Intermediate Hamiltonians for a donor with a Gaussian central cell

In the continuum in three dimensions, H = −½∇² + V(r) in atomic units, with V(r) = −1/r − 0.5e^(−0.25r²). Bound the lowest level E with ℓ = 0 and with ℓ = 1, by splitting off a solvable Coulomb Hamiltonian H₀ and projecting the rest on N functions. Errors, in brackets, are relative to the binding energy.

Bounds are rounded outwards (lower ones down, upper ones up), and the Sturmians' κ and Z in the safe direction. Errors come from the printed numbers.

Write H = H₀ + W with W > 0. By Cauchy–Schwarz, W ≥ Σ|i⟩(B⁻¹)ᵢⱼ⟨j| for any N functions, where Bᵢⱼ = ⟨i|1/W|j⟩. Bazley takes H₀'s lowest eigenstates, so the levels are bounded below by those of an N×N matrix, but capped at the first level of H₀ that is left out. Ritz's upper bound uses ⟨i|W|j⟩ in place of B⁻¹. Integrals and eigenvalues are enclosed in interval arithmetic, and errors are measured from the middle of a validated node count's interval. The tables give that matrix's lowest eigenvalue, the cap, and the resulting bounds.

For ℓ = 0, −0.82072663 < E < −0.82072662, and the next level is between −0.1556 and −0.1555. The base potential −1.5/r leaves W = 0.5/r − 0.5e^(−0.25r²). H₀'s levels begin −9/8, −9/32 and −1/8, and its first two reduced radial functions are r e^(−3r/2) and (1 − 3r/4)r e^(−3r/4). In the first, ⟨1/W⟩ ≈ 8.58259, whose inverse 0.116515 replaces ⟨W⟩ ≈ 0.369917. For N = 2, with normalized functions, B ≈ [[8.58259, −1.55772], [−1.55772, 9.85185]] and B⁻¹ ≈ [[0.119957, 0.0189670], [0.0189670, 0.104503]].
N | matrix's lowest | cap | lower | Ritz | lower, next level
1 | −1.0085 | −9/32 | −1.009 (23%) | −0.755 (8.0%) | −0.282 (81%)
2 | −1.0055 | −1/8 | −1.006 (23%) | −0.769 (6.3%) | −0.177 (14%)
3 | −1.0045 | −9/128 | −1.005 (22%) | −0.773 (5.8%) | −0.176 (13%)
4 | −1.0041 | −0.045 | −1.005 (22%) | −0.774 (5.7%) | −0.176 (13%)
6 | −1.0038 | −9/392 | −1.004 (22%) | −0.775 (5.6%) | −0.176 (13%)

The deeper base −9.2/r, tuned for N = 6, has the levels −42.32, −10.58 and −1058/225. In its lowest state, ⟨1/W⟩ ≈ 0.02014538, whose inverse 49.6392 replaces ⟨W⟩ ≈ 74.9444. For N = 2, with normalized functions, B ≈ [[0.0201454, −0.00765565], [−0.00765565, 0.0827020]] and B⁻¹ ≈ [[51.4490, 4.76259], [4.76259, 12.5325]].
N | matrix's lowest | cap | lower | Ritz | lower, next level
1 | 7.319 | −10.58 | −10.58 (1190%) | 32.7 (4080%) | −10.6 (6710%)
2 | −0.4223 | −1058/225 | −4.71 (474%) | 0.149 (118%) | −4.71 (2930%)
3 | −0.8684 | −2.645 | −2.65 (223%) | −0.752 (8.4%) | −2.65 (1600%)
4 | −0.8800 | −1.6928 | −1.693 (106%) | −0.788 (4.0%) | −1.70 (993%)
6 | −0.88005 | −1058/1225 | −0.881 (7.3%) | −0.789 (3.9%) | −0.864 (455%)
The cap sets the lower bound on E at N = 1, 2, 3 and 4.

Bound Coulomb states are not complete, but the Sturmians Sₙ, which are r e^(−κr) times Laguerre polynomials orthonormal in the weight 1/r, are. With a base −Z/r, they make H₀ + ½κ² diagonal, with entries κ(n + 1) − Z for n = 0, 1, …. Projecting W on Sₙ/r then proves E ≥ −½κ² if that diagonal plus B⁻¹ is positive, and no omitted entry is negative. Any Z ≥ 1.5 keeps W positive, and Z is taken about as large as the omitted entries allow. The Ritz column uses its own κ, at which −½κ² is its result. For N = 1, κ = 1.2842 and Z = 2.5 give the entries −1.2158 and 0.0684, and B⁻¹ ≈ 1.215884 lifts the first to 0.000084. For N = 2, κ = 1.28133 and Z = 3.8 give the entries −2.51867, −1.23734 and 0.04399. Then B ≈ [[0.39663711, −0.012821031], [−0.012821031, 0.39360112]], and the sum [[0.0051837, 0.082211], [0.082211, 1.3060]] has determinant 0.000011.
N | κ | Z | lower | Sturmian Ritz | time
1 | 1.2842 | 2.5 | −0.8246 (0.47%) | −0.8115 (1.1%) | 90 ms
2 | 1.28133 | 3.8 | −0.82091 (0.022%) | −0.8176 (0.38%) | 0.2 s
3 | 1.28121 | 5.1 | −0.820750 (0.0028%) | −0.82054 (0.023%) | 0.4 s
4 | 1.2811979 | 6.4 | −0.8207341 (0.00091%) | −0.820691 (0.0043%) | 0.6 s
From below, one Sturmian beats the best result with six bound states.

For ℓ = 1, −0.1844921 < E < −0.1844920, and the next level is between −0.06736 and −0.06735. With the base −1.5/r, H₀'s levels begin −9/32, −1/8 and −9/128, and its first two reduced radial functions are r²e^(−3r/4) and (1 − r/4)r²e^(−r/2). In the first, ⟨1/W⟩ ≈ 11.25676, whose inverse 0.0888355 replaces ⟨W⟩ ≈ 0.0974734. For N = 2, with normalized functions, B ≈ [[11.25676, −0.2554797], [−0.2554797, 17.69917]] and B⁻¹ ≈ [[0.0888646, 0.00128272], [0.00128272, 0.0565183]].
N | matrix's lowest | cap | lower | Ritz | lower, next level
1 | −0.19241 | −1/8 | −0.1925 (4.3%) | −0.18377 (0.39%) | −0.1250 (86%)
2 | −0.19240 | −9/128 | −0.1924 (4.3%) | −0.18388 (0.33%) | −0.0704 (4.5%)
3 | −0.19238 | −0.045 | −0.1924 (4.3%) | −0.18388 (0.33%) | −0.0686 (1.8%)
4 | −0.19237 | −1/32 | −0.1924 (4.3%) | −0.18388 (0.33%) | −0.0686 (1.8%)
6 | −0.19235 | −9/512 | −0.1924 (4.3%) | −0.18389 (0.33%) | −0.0685 (1.7%)

The deeper base −4.7/r, tuned for N = 6, has the levels −2.76125, −2209/1800 and −0.6903125. In its lowest state, ⟨1/W⟩ ≈ 0.319745, whose inverse 3.12749 replaces ⟨W⟩ ≈ 3.97686. For N = 2, with normalized functions, B ≈ [[0.3197453, −0.1103947], [−0.1103947, 0.7551406]] and B⁻¹ ≈ [[3.29374, 0.481514], [0.481514, 1.39465]].
N | matrix's lowest | cap | lower | Ritz | lower, next level
1 | 0.3662 | −2209/1800 | −1.23 (567%) | 1.22 (761%) | −1.23 (1730%)
2 | −0.1650 | −0.6903125 | −0.691 (275%) | −0.151 (18%) | −0.691 (926%)
3 | −0.185029 | −0.4418 | −0.442 (140%) | −0.1815 (1.6%) | −0.442 (556%)
4 | −0.18556 | −2209/7200 | −0.307 (66%) | −0.1830 (0.81%) | −0.307 (356%)
6 | −0.18556 | −0.172578 | −0.1856 (0.60%) | −0.1831 (0.75%) | −0.173 (157%)
The cap sets the lower bound on E at N = 1, 2, 3 and 4.

With Sturmians, the entries are κ(n + 2) − Z. For N = 1, κ = 0.6135 and Z = 1.83 give the entries −0.603 and 0.0105, and B⁻¹ ≈ 0.603133 lifts the first to 0.00013. For N = 2, κ = 0.6088 and Z = 2.43 give the entries −1.2124, −0.6036 and 0.0052. Then B ≈ [[0.8154681, 0.08946731], [0.08946731, 0.7917887]], and the sum [[0.0292825, −0.140303], [−0.140303, 0.675217]] has determinant 0.000087.
N | κ | Z | lower | Sturmian Ritz | time
1 | 0.6135 | 1.83 | −0.1882 (2.0%) | −0.171 (7.3%) | 90 ms
2 | 0.6088 | 2.43 | −0.18532 (0.45%) | −0.1823 (1.2%) | 0.2 s
3 | 0.60806 | 3 | −0.18487 (0.20%) | −0.18403 (0.25%) | 0.4 s
4 | 0.60773 | 3.6 | −0.18467 (0.096%) | −0.18407 (0.23%) | 0.5 s
6 | 0.607478 | 4.8 | −0.184515 (0.012%) | −0.18430 (0.10%) | 0.8 s
From below, two Sturmians beat the best result with six bound states.